Which importance score picks the best cubic operators

Example 1: silanol with its Si–O–H3 angle at 180°, in 6-31G

Silanol (H₄OSi, SMILES O[SiH3]), with its Si–O–H3 angle set to 180°. Its nuclei are fixed at these points, in Å:
O −0.755 −0.767 0
Si 0.383 0.393 0
H3 −1.422 −1.447 0
H4 0.251 1.235 −1.191
H5 1.601 −0.398 0
H6 0.251 1.235 1.191
We keep 14 electrons in 24 localized RHF/6-31G orbitals, and freeze 12 core electrons. Filled in Hartree–Fock: 1 = p(O), 2 = pz(O), 3 = σ(O–Si), 4 = σ(O–H3), 5 = σ(Si–H4), 6 = σ(Si–H5), 7 = σ(Si–H6). Empty: 8 = σ*(O–Si), 9 = σ*(O–H3), 10 = σ*(Si–H4), 11 = σ*(Si–H5), 12 = σ*(Si–H6). Outer (empty, and beyond the valence shells): 13–16 = s, px, py, pz on O; 17–20 = s, px, py, pz on Si; 21 = s on H3; 22 = s on H4; 23 = s on H5; 24 = s on H6.

H is the Hamiltonian in these orbitals, defined by its integrals rounded to doubles, and E₀ is its lowest singlet energy, in this finite basis and not the continuum. Energies are in millihartree, measured from the Hartree–Fock energy, rounded to −366.03379 hartree. Hartree–Fock means the solution that our iterations reach, which need not be the lowest. Bounds are proved, rounding errors included, and other numbers are only computed. The bounds are rounded outwards, and the windows between them come from the printed numbers. A solve can stop short of its optimum, usually by under 0.1 millihartree, so two solves of the same program can differ slightly.

A lower bound L comes from a semidefinite program that writes H − L as a sum of squares, plus terms that vanish at this electron number and spin. The P, Q and G conditions supply the squares O†O in which O is a sum of terms a_p a_q (P), of terms a†_p a†_q (Q), or of terms a†_p a_q and a constant (G). The T2′ condition supplies (C + u)†(C + u) + (C + v)(C + v)†, whose three-body parts cancel. Here C is a sum of cubic terms a†_p a_q a_r, and u and v are sums of single annihilators. We use the doublet part of T2′, in which C has spin ½ and is a sum of terms E_pq a_r, where E_pq = a†_p↑ a_q↑ + a†_p↓ a_q↓. The dual program minimizes the energy over one- and two-electron density matrices that give the vanishing terms a zero mean and no allowed square a negative one. No real state need have these relaxed density matrices. A square's mean is a quadratic form in its coefficients, so each condition says that this form's matrix has no negative eigenvalue. To write it, we normal-order the terms with respect to Hartree–Fock, and count distinct products of spin-orbital operators as orthonormal.

An upper bound comes from a trial state, for which we try two or more choices of orbitals and starting point, suggested by a rough solve with T2′, and keep the most promising. Apart from the bound, we compute the state's second-order perturbation correction, from a random sample of its terms if there are too many to sum.

A selected-CI trial state of about 1 million determinants in localized orbitals gives E₀ ≤ −195.7, and second-order perturbation theory would lower its energy by 0.81. P, Q and G give E₀ ≥ −243.1, so the window between the bounds is 47.4 wide.

The whole T2′ matrix has rows for 24³ = 13824 index triples pqr. It gives E₀ ≥ −197.7, a window of 2.0. We now start from no triples, and add them in batches. In each round every score below proposes the remaining triples that it ranks highest, we solve with each proposal, and we keep the one that gains most. The batches' sizes are drawn at random, first as 2% to 4% of all triples and then as 45% to 90% of those that we have, and rounded to one figure. We stop once we have 97% of the whole matrix's gain, or when the next batch, before rounding, would take us past 70% of its triples. The triples pqr and prq go together, with the larger of their scores. We work out the scores with energies in hartree, and add 10⁻⁷ d_p d_q d_r to break ties. Here d_p is how far the trial state's occupation of p lies from Hartree–Fock's, and Γ_ps,qr = Σ_στ ⟨a†_pσ a†_sτ a_rτ a_qσ⟩ is the two-electron density matrix.
- least change: the least of d_p, d_q and d_r.
- occupied indices: how many of p, q and r are occupied in Hartree–Fock.
- integrals: the sum of (pq|sr)² over s ≠ r.
- trial Γ: the sum of Γ_ps,qr² over s in the trial state, for p and s different from q and r.
- discrepancy: the sum over s of the squared difference between the present relaxed Γ_ps,qr and the trial state's.
- weighted eigenvectors: the triple's diagonal element in the whole T2′ matrix at the present relaxed density matrices, times its squared coefficient in the ten lowest eigenvectors, each weighted by the size of its eigenvalue, and averaged over pqr and prq.
- random: a random number.

In order of the orbitals, d = 0.024, 0.025, 0.018, 0.026, 0.027, 0.027, 0.027, 0.017, 0.021, 0.026, 0.025, 0.026, 0.004, 0.010, 0.009, 0.016, 0.002, 0.002, 0.003, 0.003, 0.002, 0.003, 0.003, 0.003.

Before trying a change, we find the lowest and the fifth-lowest eigenvalue of the enlarged T2′ matrix at the present relaxed density matrices, in thousandths. A negative eigenvalue is a violation, and any above −0.05 is shown as 0. For each proposal we also give its two highest triples, and its commonest patterns. A pattern such as e†ff says that p is an empty valence orbital and q and r are filled, and o is outer.

Round 1, with a batch of at most 500 triples.
score | highest triples | patterns | lowest eigenvalue | fifth
least change | (5,5,5) (5,7,5) | f†fe 30%, f†ff 25%, e†fe 18% | −12.9 | −10.5
occupied indices | (5,5,5) (5,7,5) | f†ff 69%, f†fe 21%, e†ff 10% | −8.3 | −4.8
integrals | (3,8,3) (1,8,1) | f†fo 15%, o†fo 11%, f†fe 11% | −7.0 | −3.5
trial Γ | (10,5,5) (12,7,7) | f†eo 22%, e†ff 22%, f†ee 20% | −9.2 | −5.5
discrepancy | (1,2,1) (2,2,1) | e†ff 35%, f†fe 18%, f†ee 17% | −14.4 | −11.9
weighted eigenvectors | (5,10,10) (7,12,12) | e†ff 32%, f†ee 24%, f†ff 11% | −17.1 | −13.2
random | (15,9,3) (5,10,5) | o†fo 14%, o†oo 11%, o†eo 10% | 0 | 0
Gains (here and below, from the unrounded bounds), largest first: weighted eigenvectors 8.5, discrepancy 7.7, trial Γ 6.9, integrals 3.9, least change 3.4, occupied indices 2.3, random 0.00.
The best proposal makes 500 triples and gives E₀ ≥ −234.6, a window of 38.9.

Round 2, with a batch of at most 400 triples.
score | highest triples | patterns | lowest eigenvalue | fifth
least change | (5,7,7) (7,5,5) | f†fe 40%, f†ff 31%, e†fe 20% | −3.4 | −2.8
occupied indices | (5,7,7) (7,5,5) | f†ff 72%, f†fe 27% | −4.0 | −2.4
integrals | (3,8,3) (1,8,1) | f†fo 18%, o†fo 14%, f†fe 12% | −4.8 | −2.7
trial Γ | (16,4,2) (14,2,1) | f†eo 29%, o†ff 26%, f†oo 18% | −5.1 | −2.9
discrepancy | (2,2,1) (4,4,2) | o†ff 25%, f†fe 24%, f†eo 22% | −4.9 | −3.4
weighted eigenvectors | (16,4,2) (14,4,1) | f†eo 41%, o†ff 16%, f†oo 15% | −7.0 | −4.8
random | (9,22,19) (17,10,5) | o†fo 18%, o†oo 11%, o†eo 10% | −1.8 | −0.7
Gains, largest first: weighted eigenvectors 11.8, trial Γ 10.3, integrals 7.9, discrepancy 6.7, least change 2.5, occupied indices 2.5, random 1.4.
The best proposal makes 900 triples and gives E₀ ≥ −222.7, a window of 27.0.

Round 3, with a batch of at most 800 triples.
score | highest triples | patterns | lowest eigenvalue | fifth
least change | (5,7,7) (7,5,5) | f†fe 39%, f†ff 26%, e†fe 22% | −3.0 | −2.2
occupied indices | (5,7,7) (7,5,5) | f†fe 51%, f†ff 32% | −3.1 | −2.0
integrals | (1,8,1) (2,8,2) | f†fo 18%, o†oo 14%, o†fo 12% | −2.8 | −2.2
trial Γ | (23,6,6) (22,5,5) | f†eo 36%, o†ff 28%, f†oo 12% | −3.4 | −2.5
discrepancy | (2,2,1) (4,4,1) | o†ff 35%, f†eo 17%, f†oo 15% | −3.6 | −2.3
weighted eigenvectors | (1,9,9) (2,15,15) | f†eo 32%, f†oo 18%, f†fe 13% | −4.6 | −3.3
random | (10,12,7) (11,21,20) | o†fo 18%, o†oo 12%, o†eo 11% | −1.4 | −1.0
Gains, largest first: trial Γ 10.1, weighted eigenvectors 9.2, discrepancy 8.6, integrals 8.1, occupied indices 4.0, least change 3.5, random 2.6.
The best proposal makes 1699 triples and gives E₀ ≥ −212.7, a window of 17.0.

Round 4, with a batch of at most 900 triples.
score | highest triples | patterns | lowest eigenvalue | fifth
least change | (5,7,7) (7,5,5) | f†fe 41%, f†ff 29%, e†fe 21% | −2.9 | −2.4
occupied indices | (5,7,7) (7,5,5) | f†fe 49%, f†ff 29%, f†fo 16% | −2.8 | −2.2
integrals | (1,8,1) (2,8,2) | o†oo 16%, f†fo 16%, o†eo 13% | −2.5 | −1.9
trial Γ | (5,14,8) (7,14,8) | f†oo 30%, f†eo 21%, o†ff 18% | −1.5 | −1.3
discrepancy | (2,2,1) (4,4,1) | f†oo 27%, f†fo 23%, o†ff 23% | −1.9 | −1.6
weighted eigenvectors | (6,20,20) (7,15,15) | f†fe 20%, f†ff 17%, e†fe 14% | −4.1 | −3.0
random | (20,13,12) (15,15,3) | o†fo 19%, o†oo 14%, o†eo 11% | −1.0 | −0.8
Gains, largest first: weighted eigenvectors 6.4, integrals 6.0, discrepancy 4.4, trial Γ 4.1, least change 3.8, occupied indices 3.5, random 1.9.
The best proposal makes 2599 triples and gives E₀ ≥ −206.3, a window of 10.6.

Round 5, with a batch of at most 1000 triples.
score | highest triples | patterns | lowest eigenvalue | fifth
least change | (4,5,5) (4,7,5) | f†fe 26%, e†fe 16%, f†fo 12% | −1.0 | −0.7
occupied indices | (4,5,5) (4,7,5) | f†fo 51%, f†fe 26%, o†ff 11% | −0.7 | −0.4
integrals | (24,24,12) (22,22,10) | o†oo 18%, o†eo 17%, o†fo 15% | −1.3 | −0.9
trial Γ | (4,8,2) (1,22,14) | f†oo 33%, f†eo 18%, o†ff 16% | −0.8 | −0.6
discrepancy | (3,12,3) (3,10,3) | f†oo 35%, o†ff 23%, f†fo 22% | −0.7 | −0.5
weighted eigenvectors | (16,12,10) (8,16,4) | f†fo 12%, e†fo 11% | −1.9 | −1.3
random | (18,13,3) (21,7,1) | o†fo 19%, o†oo 16%, o†eo 14% | −0.7 | −0.5
Gains, largest first: integrals 3.4, weighted eigenvectors 3.4, trial Γ 2.7, discrepancy 2.1, least change 1.6, occupied indices 1.4, random 1.3.
The best proposal makes 3598 triples and gives E₀ ≥ −202.8, a window of 7.1.

Round 6, with a batch of at most 2000 triples.
score | highest triples | patterns | lowest eigenvalue | fifth
least change | (4,5,5) (4,7,5) | f†fo 16%, f†fe 12%, e†fo 12% | −1.2 | −0.9
occupied indices | (4,5,5) (4,7,5) | f†fo 48%, o†ff 13%, f†fe 12% | −0.9 | −0.7
integrals | (20,20,12) (10,20,20) | o†oo 15%, o†fo 13%, e†eo 12% | −1.1 | −0.9
trial Γ | (4,8,2) (1,22,14) | f†oo 31%, f†eo 12%, o†ff 12% | −1.0 | −0.7
discrepancy | (2,18,14) (6,20,16) | f†oo 33%, f†fo 16%, f†eo 13% | −1.0 | −0.7
weighted eigenvectors | (11,20,6) (10,19,5) | e†fo 12%, o†fe 12%, f†oo 12% | −1.6 | −1.2
random | (1,22,15) (5,23,22) | o†fo 18%, o†oo 15%, o†eo 13% | −0.7 | −0.4
Gains, largest first: weighted eigenvectors 3.4, trial Γ 3.0, discrepancy 2.7, integrals 2.5, least change 2.2, occupied indices 2.2, random 1.6.
The best proposal makes 5597 triples and gives E₀ ≥ −199.4, a window of 3.7.

Round 7, with a batch of at most 4000 triples.
score | highest triples | patterns | lowest eigenvalue | fifth
least change | (5,7,4) (7,5,4) | o†fo 17%, f†fo 15%, o†eo 12% | −0.4 | −0.3
occupied indices | (5,7,4) (7,5,4) | o†fo 35%, f†fo 21%, o†fe 12% | −0.5 | −0.4
integrals | (19,19,14) (3,22,3) | o†fo 20%, o†oo 19%, o†eo 17% | −0.5 | −0.4
trial Γ | (5,24,22) (7,24,22) | o†fo 19%, f†fo 16%, f†oo 13% | −0.5 | −0.4
discrepancy | (2,23,21) (21,5,2) | o†fo 27%, f†fo 17%, f†oo 13% | −0.5 | −0.4
weighted eigenvectors | (20,11,11) (16,11,1) | o†fo 22%, o†eo 14% | −0.6 | −0.5
random | (23,13,1) (20,20,2) | o†fo 22%, o†oo 19%, o†eo 15% | −0.4 | −0.3
Gains, largest first: weighted eigenvectors 1.5, trial Γ 1.4, discrepancy 1.4, occupied indices 1.3, integrals 1.3, random 1.1, least change 0.94.
The best proposal makes 9596 triples and gives E₀ ≥ −197.9, a window of 2.2.

So 69% of the triples gain 45.2 of the possible 45.4, or 100%.

Example 2: silanol with its O–Si bond stretched to 1.80 Å, in 6-31G

The definitions and methods carry over from above, with every symbol now referring to this example.

Silanol (H₄OSi, SMILES O[SiH3]), with its O–Si bond stretched from 1.63 to 1.80 Å. Its nuclei are fixed at these points, in Å:
O 0.11 −1.203 0
Si −0.011 0.593 0
H3 −0.66 −1.765 0
H4 −0.728 1.055 −1.191
H5 1.391 0.976 0
H6 −0.728 1.055 1.191
We keep 14 electrons in 24 localized RHF/6-31G orbitals, and freeze 12 core electrons. Filled in Hartree–Fock: 1 = sp(O), 2 = pz(O), 3 = σ(O–Si), 4 = σ(O–H3), 5 = σ(Si–H4), 6 = σ(Si–H5), 7 = σ(Si–H6). Empty: 8 = σ*(O–Si), 9 = σ*(O–H3), 10 = σ*(Si–H4), 11 = σ*(Si–H5), 12 = σ*(Si–H6). Outer (empty, and beyond the valence shells): 13–16 = s, px, py, pz on O; 17–20 = s, px, py, pz on Si; 21 = s on H3; 22 = s on H4; 23 = s on H5; 24 = s on H6.

Energies are in millihartree, measured from the Hartree–Fock energy, rounded to −366.03892 hartree.

A selected-CI trial state of about 1.7 million determinants in localized orbitals gives E₀ ≤ −205.0, and second-order perturbation theory would lower its energy by 0.66. P, Q and G give E₀ ≥ −254.5, so the window between the bounds is 49.5 wide.

The whole T2′ matrix has rows for 24³ = 13824 index triples pqr. It gives E₀ ≥ −207.0, a window of 2.0. We now start from no triples, and add them in batches.
- median change: the median of d_p, d_q and d_r.
- exchange: the exchange integral (pq|qp) times d_r.
- relaxed Γ: the sum of Γ_ps,qr² over s in the present relaxed density matrices, for p and s different from q and r.

In order of the orbitals, d = 0.022, 0.026, 0.031, 0.028, 0.028, 0.028, 0.028, 0.027, 0.024, 0.027, 0.024, 0.027, 0.006, 0.011, 0.007, 0.017, 0.002, 0.004, 0.002, 0.004, 0.002, 0.003, 0.002, 0.003.

Round 1, with a batch of at most 500 triples.
score | highest triples | patterns | lowest eigenvalue | fifth
median change | (3,3,3) (3,6,3) | f†fo 31%, f†ff 27%, f†fe 18% | −3.3 | −1.0
occupied indices | (3,3,3) (3,6,3) | f†ff 69%, f†fe 21%, e†ff 10% | −3.8 | −2.6
exchange | (1,3,1) (4,4,3) | o†fo 22%, f†ff 18%, o†eo 16% | −3.1 | −2.1
relaxed Γ | (5,10,10) (7,12,12) | e†ff 32%, f†ee 25%, o†ff 18% | −12.7 | −9.4
discrepancy | (1,2,1) (2,2,1) | e†ff 34%, f†ee 22%, f†ff 17% | −17.4 | −12.9
random | (8,22,13) (4,13,11) | o†fo 15%, o†eo 14%, o†oo 13% | 0 | 0
Gains (here and below, from the unrounded bounds), largest first: relaxed Γ 9.1, discrepancy 7.7, exchange 1.1, occupied indices 0.43, median change 0.25, random 0.00.
The best proposal makes 499 triples and gives E₀ ≥ −245.4, a window of 40.4.

Round 2, with a batch of at most 400 triples.
score | highest triples | patterns | lowest eigenvalue | fifth
median change | (3,3,3) (3,6,3) | f†ff 34%, f†fo 28%, f†fe 22% | −5.6 | −4.2
occupied indices | (3,3,3) (3,6,3) | f†ff 86%, f†fe 13% | −9.9 | −4.9
exchange | (1,3,1) (4,4,3) | o†fo 24%, f†ff 23%, f†fe 18% | −10.5 | −7.2
relaxed Γ | (1,16,16) (3,16,16) | f†eo 36%, o†ff 26%, e†ff 16% | −5.1 | −3.0
discrepancy | (1,2,1) (2,2,1) | f†fe 26%, f†ff 22%, o†ff 15% | −8.6 | −6.8
random | (18,15,13) (1,10,10) | o†fo 16%, o†fe 11%, o†oo 10% | −3.9 | −1.5
Gains, largest first: discrepancy 10.4, exchange 9.4, relaxed Γ 8.1, occupied indices 6.6, median change 5.5, random 1.7.
The best proposal makes 898 triples and gives E₀ ≥ −235.0, a window of 30.0.

Round 3, with a batch of at most 500 triples.
score | highest triples | patterns | lowest eigenvalue | fifth
median change | (3,3,3) (6,3,3) | f†fo 41%, f†ff 25%, f†fe 18% | −2.3 | −1.2
occupied indices | (3,3,3) (6,3,3) | f†ff 52%, f†fe 45% | −2.8 | −2.3
exchange | (3,3,3) (4,4,4) | o†fo 33%, o†eo 24%, e†fe 14% | −3.0 | −2.2
relaxed Γ | (4,13,9) (3,18,8) | f†eo 34%, o†ff 28%, f†oo 20% | −3.9 | −2.5
discrepancy | (15,2,2) (2,15,15) | o†ff 36%, f†oo 19%, f†eo 16% | −3.4 | −2.1
random | (7,19,4) (16,23,9) | o†eo 13%, o†oo 13%, o†fo 12% | −1.2 | −0.7
Gains, largest first: relaxed Γ 8.1, discrepancy 6.7, exchange 5.9, median change 3.3, occupied indices 3.0, random 1.8.
The best proposal makes 1397 triples and gives E₀ ≥ −226.9, a window of 21.9.

Round 4, with a batch of at most 1000 triples.
score | highest triples | patterns | lowest eigenvalue | fifth
median change | (3,3,3) (6,3,3) | f†fo 47%, f†ff 22%, f†fe 20% | −2.8 | −2.0
occupied indices | (3,3,3) (6,3,3) | f†fe 38%, f†fo 29%, f†ff 26% | −3.1 | −2.6
exchange | (3,3,3) (4,4,4) | o†fo 19%, o†eo 12%, f†fo 12% | −3.7 | −2.5
relaxed Γ | (17,3,2) (2,17,16) | f†eo 35%, f†oo 25%, o†ff 24% | −2.6 | −1.3
discrepancy | (13,7,2) (13,5,2) | o†ff 24%, f†oo 23%, f†fo 15% | −3.6 | −2.5
random | (6,19,14) (20,14,10) | o†fo 15%, o†oo 12%, o†eo 12% | −1.4 | −1.0
Gains, largest first: exchange 7.9, discrepancy 6.6, relaxed Γ 4.9, occupied indices 4.6, median change 3.7, random 2.5.
The best proposal makes 2397 triples and gives E₀ ≥ −219.0, a window of 14.0.

Round 5, with a batch of at most 2000 triples.
score | highest triples | patterns | lowest eigenvalue | fifth
median change | (6,3,3) (4,3,3) | f†fo 25%, f†fe 11%, e†fo 11% | −3.9 | −2.4
occupied indices | (6,3,3) (4,3,3) | f†fo 50%, f†fe 16%, o†ff 14% | −3.3 | −2.2
exchange | (5,16,10) (10,16,5) | o†fo 12%, f†fo 11%, o†fe 11% | −3.1 | −2.3
relaxed Γ | (20,6,6) (6,20,20) | f†oo 34%, f†eo 24%, o†ff 14% | −3.1 | −1.8
discrepancy | (20,6,6) (6,20,20) | f†oo 27%, f†eo 20%, f†fo 15% | −3.9 | −2.2
random | (4,13,6) (15,19,18) | o†fo 17%, o†oo 13%, o†eo 11% | −1.6 | −1.1
Gains, largest first: relaxed Γ 6.8, exchange 6.6, discrepancy 6.1, occupied indices 5.0, median change 4.7, random 3.2.
The best proposal makes 4397 triples and gives E₀ ≥ −212.2, a window of 7.2.

Round 6, with a batch of at most 3000 triples.
score | highest triples | patterns | lowest eigenvalue | fifth
median change | (6,3,3) (5,3,3) | f†fo 22%, o†fe 17%, e†fo 17% | −2.7 | −1.7
occupied indices | (6,3,3) (5,3,3) | f†fo 30%, e†fo 22%, o†fe 21% | −2.4 | −1.8
exchange | (10,16,5) (2,6,3) | o†fo 17%, o†eo 14%, o†fe 11% | −2.3 | −1.7
relaxed Γ | (4,23,11) (10,11,3) | f†fo 17%, o†fe 16%, e†fo 12% | −2.7 | −2.0
discrepancy | (2,17,2) (4,17,4) | f†fo 23%, o†fe 17% | −2.8 | −2.0
random | (12,19,5) (6,20,13) | o†fo 19%, o†oo 18%, o†eo 14% | −1.3 | −0.9
Gains, largest first: exchange 4.3, relaxed Γ 4.2, discrepancy 4.1, median change 3.6, occupied indices 3.6, random 2.4.
The best proposal makes 7397 triples and gives E₀ ≥ −207.9, a window of 2.9.

So 54% of the triples gain 46.6 of the possible 47.5, or 98%.

Example 3: nitrous acid with its O1–N bond stretched to 2.20 Å, in 6-31G

The definitions and methods carry over from above, with every symbol now referring to this example.

Nitrous acid (HNO₂, SMILES ON=O, with its heavy atoms numbered from the left), with its O1–N bond stretched from 1.33 to 2.20 Å. Its nuclei are fixed at these points, in Å:
O1 −0.293 −1.555 0
N 0.641 0.436 0
O3 −0.109 1.366 0
H −1.278 −1.536 0
We keep 18 electrons in 26 localized RHF/6-31G orbitals, and freeze 6 core electrons. Filled in Hartree–Fock: 1 = sp(O1), 2 = pz(O1), 3 = σ(O1–N), 4 = σ(O1–H), 5 = sp(N), 6 = σ(N–O3), 7 = πz(N–O3), 8 = sp(O3), 9 = p(O3). Empty: 10 = σ*(O1–N–O3), 11 = σ*(O1–H), 12 = σ*(N–O3), 13 = πz*(N–O3). Outer (empty, and beyond the valence shells): 14–17 = s, px, py, pz on O1; 18–21 = s, px, py, pz on N; 22–25 = s, px, py, pz on O3; 26 = s on H.

Energies are in millihartree, measured from the Hartree–Fock energy, rounded to −204.40942 hartree.

A selected-CI trial state of about 500,000 determinants in localized orbitals gives E₀ ≤ −472.9, and second-order perturbation theory would lower its energy by 7.7. P, Q and G give E₀ ≥ −595.8, so the window between the bounds is 122.9 wide.

The whole T2′ matrix has rows for 26³ = 17576 index triples pqr. It gives E₀ ≥ −491.3, a window of 18.4. We now start from no triples, and add them in batches.
- exchange: the exchange integral (pq|qp) times d_r.
- integrals: the sum of (pq|sr)² over s ≠ r.
- relaxed Γ: the sum of Γ_ps,qr² over s in the present relaxed density matrices, for p and s different from q and r.
- eigenvectors: the squared coefficient of the triple in the ten lowest eigenvectors of the whole T2′ matrix at the present relaxed density matrices, each weighted by the size of its eigenvalue, and averaged over pqr and prq.
- weighted eigenvectors: the triple's diagonal element in the whole T2′ matrix at the present relaxed density matrices, times its squared coefficient in the ten lowest eigenvectors, each weighted by the size of its eigenvalue, and averaged over pqr and prq.

In order of the orbitals, d = 0.022, 0.051, 0.317, 0.031, 0.039, 0.029, 0.091, 0.017, 0.082, 0.388, 0.029, 0.036, 0.126, 0.008, 0.006, 0.011, 0.017, 0.010, 0.008, 0.006, 0.004, 0.007, 0.009, 0.008, 0.007, 0.002.

Round 1, with a batch of at most 400 triples.
score | highest triples | patterns | lowest eigenvalue | fifth
occupied indices | (3,3,3) (3,7,3) | f†ff 100% | −3.2 | −0.3
exchange | (6,10,6) (8,10,8) | f†ff 20%, o†fo 20%, o†eo 17% | −22.0 | −2.5
integrals | (1,10,1) (2,10,2) | f†fo 18%, f†ff 15%, f†fe 14% | −9.4 | −2.6
relaxed Γ | (2,13,10) (3,10,10) | e†ff 22%, o†ff 21%, f†eo 15% | −7.5 | −2.9
discrepancy | (9,9,2) (6,13,6) | f†ff 35%, f†fe 33%, e†ff 19% | −19.7 | −4.6
eigenvectors | (7,13,13) (13,13,7) | f†ff 30%, f†fe 27%, e†fe 17% | −27.8 | −11.8
weighted eigenvectors | (7,13,13) (13,7,7) | f†ff 17%, e†ff 17%, f†fe 16% | −30.0 | −11.4
Gains (here and below, from the unrounded bounds), largest first: weighted eigenvectors 8.5, eigenvectors 4.9, relaxed Γ 3.3, exchange 2.1, integrals 2.1, discrepancy 1.6, occupied indices 0.05.
The best proposal makes 400 triples and gives E₀ ≥ −587.3, a window of 114.4.

Round 2, with a batch of at most 300 triples.
score | highest triples | patterns | lowest eigenvalue | fifth
occupied indices | (7,3,3) (2,3,3) | f†ff 100% | −5.2 | −2.6
exchange | (6,10,6) (8,10,8) | o†fo 27%, o†eo 23%, f†ff 18% | −8.2 | −5.2
integrals | (1,10,1) (1,3,1) | f†fo 21%, o†eo 17%, o†fo 17% | −6.4 | −4.3
relaxed Γ | (17,4,2) (11,4,2) | o†ff 32%, f†eo 21%, f†oo 15% | −7.9 | −5.2
discrepancy | (9,9,2) (6,13,6) | f†fe 35%, f†ff 32%, e†ff 23% | −7.2 | −4.9
eigenvectors | (4,11,4) (1,12,1) | f†fe 39%, f†ff 33%, e†fe 11% | −11.2 | −8.1
weighted eigenvectors | (17,4,2) (2,11,2) | f†eo 25%, f†fe 15%, f†ff 11% | −14.3 | −9.7
Gains, largest first: weighted eigenvectors 12.6, relaxed Γ 10.6, integrals 8.3, eigenvectors 7.7, exchange 5.5, discrepancy 4.5, occupied indices 2.3.
The best proposal makes 699 triples and gives E₀ ≥ −574.8, a window of 101.9.

Round 3, with a batch of at most 600 triples.
score | highest triples | patterns | lowest eigenvalue | fifth
occupied indices | (7,3,3) (5,3,3) | f†ff 100% | −6.3 | −4.1
exchange | (6,10,6) (8,10,8) | o†fo 29%, o†eo 18%, f†ff 15% | −7.2 | −5.9
integrals | (1,10,1) (1,3,1) | o†fo 20%, f†fo 17%, o†oo 13% | −6.8 | −5.5
relaxed Γ | (17,2,2) (11,4,2) | o†ff 33%, f†eo 24%, f†oo 12% | −8.3 | −5.3
discrepancy | (9,9,2) (1,2,1) | f†fe 23%, f†ff 22%, e†ff 17% | −8.3 | −5.4
eigenvectors | (5,13,5) (5,13,7) | f†ff 27%, f†fe 25%, e†fo 10% | −12.3 | −7.7
weighted eigenvectors | (17,2,2) (13,3,3) | f†eo 22%, o†ff 12%, f†ff 11% | −15.3 | −9.2
Gains, largest first: weighted eigenvectors 23.9, relaxed Γ 21.7, integrals 20.4, eigenvectors 14.2, exchange 13.0, discrepancy 10.6, occupied indices 5.2.
The best proposal makes 1298 triples and gives E₀ ≥ −550.9, a window of 78.0.

Round 4, with a batch of at most 700 triples.
score | highest triples | patterns | lowest eigenvalue | fifth
occupied indices | (7,3,3) (6,3,3) | f†ff 80%, f†fe 12% | −4.5 | −2.5
exchange | (6,10,6) (8,10,8) | o†fo 31%, o†eo 21% | −5.6 | −4.0
integrals | (1,10,1) (1,3,1) | o†fo 25%, f†fo 18%, o†oo 14% | −5.2 | −4.0
relaxed Γ | (10,5,2) (22,8,7) | o†ff 32%, f†eo 17%, f†oo 14% | −5.0 | −3.3
discrepancy | (9,9,2) (1,2,1) | f†fe 19%, f†fo 18%, o†ff 16% | −5.2 | −3.5
eigenvectors | (8,13,7) (8,8,1) | f†ff 25%, f†fe 17%, o†fo 13% | −7.3 | −5.5
weighted eigenvectors | (8,13,7) (4,17,17) | f†ff 14%, f†fo 12%, f†eo 12% | −7.6 | −5.9
Gains, largest first: integrals 19.7, relaxed Γ 17.4, weighted eigenvectors 15.9, exchange 12.3, eigenvectors 11.9, discrepancy 10.6, occupied indices 3.7.
The best proposal makes 1997 triples and gives E₀ ≥ −531.2, a window of 58.3.

Round 5, with a batch of at most 1000 triples.
score | highest triples | patterns | lowest eigenvalue | fifth
occupied indices | (7,3,3) (6,3,3) | f†ff 53%, f†fe 20%, f†fo 11% | −3.5 | −2.4
exchange | (1,13,1) (4,13,4) | o†fo 22%, o†eo 14%, f†fo 11% | −3.3 | −2.1
integrals | (16,15,10) (13,24,7) | f†fo 15%, o†fo 13%, o†oo 13% | −3.3 | −2.2
relaxed Γ | (10,5,2) (18,7,5) | o†ff 32%, f†eo 18%, f†oo 17% | −4.3 | −2.6
discrepancy | (9,9,2) (1,13,1) | o†ff 24%, f†fo 15%, f†fe 13% | −4.7 | −3.0
eigenvectors | (4,13,2) (8,13,2) | f†ff 22%, e†fo 17%, f†fe 15% | −5.6 | −3.7
weighted eigenvectors | (4,13,2) (12,10,9) | f†ff 15%, f†fe 11%, f†fo 11% | −5.7 | −4.7
Gains, largest first: relaxed Γ 18.1, integrals 14.0, weighted eigenvectors 13.9, discrepancy 12.1, exchange 8.6, eigenvectors 7.6, occupied indices 4.3.
The best proposal makes 2997 triples and gives E₀ ≥ −513.1, a window of 40.2.

Round 6, with a batch of at most 2000 triples.
score | highest triples | patterns | lowest eigenvalue | fifth
occupied indices | (7,3,3) (6,3,3) | f†fo 38%, f†ff 26%, f†fe 20% | −4.2 | −2.7
exchange | (1,13,1) (4,13,4) | o†fo 18%, f†fo 13%, o†eo 11% | −3.8 | −3.0
integrals | (16,15,10) (14,16,3) | o†oo 18%, f†fo 16%, o†fo 16% | −3.9 | −3.1
relaxed Γ | (17,9,7) (19,5,4) | f†oo 23%, o†ff 18%, f†fo 12% | −3.6 | −2.6
discrepancy | (9,9,2) (1,13,1) | f†fo 20%, o†ff 16%, f†oo 13% | −4.6 | −3.3
eigenvectors | (4,13,2) (8,8,1) | o†fo 20%, e†fo 15%, f†fo 13% | −6.3 | −4.7
weighted eigenvectors | (10,25,13) (6,9,3) | f†fo 20%, f†ff 14%, f†fe 10% | −6.4 | −4.9
Gains, largest first: weighted eigenvectors 13.2, integrals 13.1, eigenvectors 10.9, exchange 10.7, relaxed Γ 10.3, discrepancy 9.5, occupied indices 5.0.
The best proposal makes 4996 triples and gives E₀ ≥ −499.8, a window of 26.9.

Round 7, with a batch of at most 4000 triples.
score | highest triples | patterns | lowest eigenvalue | fifth
occupied indices | (3,7,4) (4,7,3) | f†fo 37%, o†ff 14%, e†fo 10% | −1.4 | −0.8
exchange | (16,16,13) (17,17,13) | o†fo 23%, f†fo 14%, o†eo 13% | −1.7 | −1.2
integrals | (16,15,10) (21,20,13) | o†fo 27%, o†oo 22%, o†eo 13% | −1.7 | −1.4
relaxed Γ | (25,8,2) (24,8,3) | f†oo 24%, o†ff 14%, f†fo 13% | −1.4 | −1.1
discrepancy | (1,10,8) (10,7,1) | f†oo 21%, f†fo 18%, o†ff 13% | −1.3 | −1.0
eigenvectors | (22,24,12) (21,25,21) | o†fo 37%, o†eo 17%, o†oo 16% | −1.8 | −1.5
weighted eigenvectors | (17,10,3) (5,13,6) | o†fo 21%, f†fo 13% | −2.1 | −1.6
Gains, largest first: weighted eigenvectors 6.9, integrals 6.7, exchange 6.2, relaxed Γ 6.2, eigenvectors 5.7, discrepancy 5.6, occupied indices 4.0.
The best proposal makes 8995 triples and gives E₀ ≥ −492.9, a window of 20.0.

So 51% of the triples gain 102.9 of the possible 104.5, or 98%.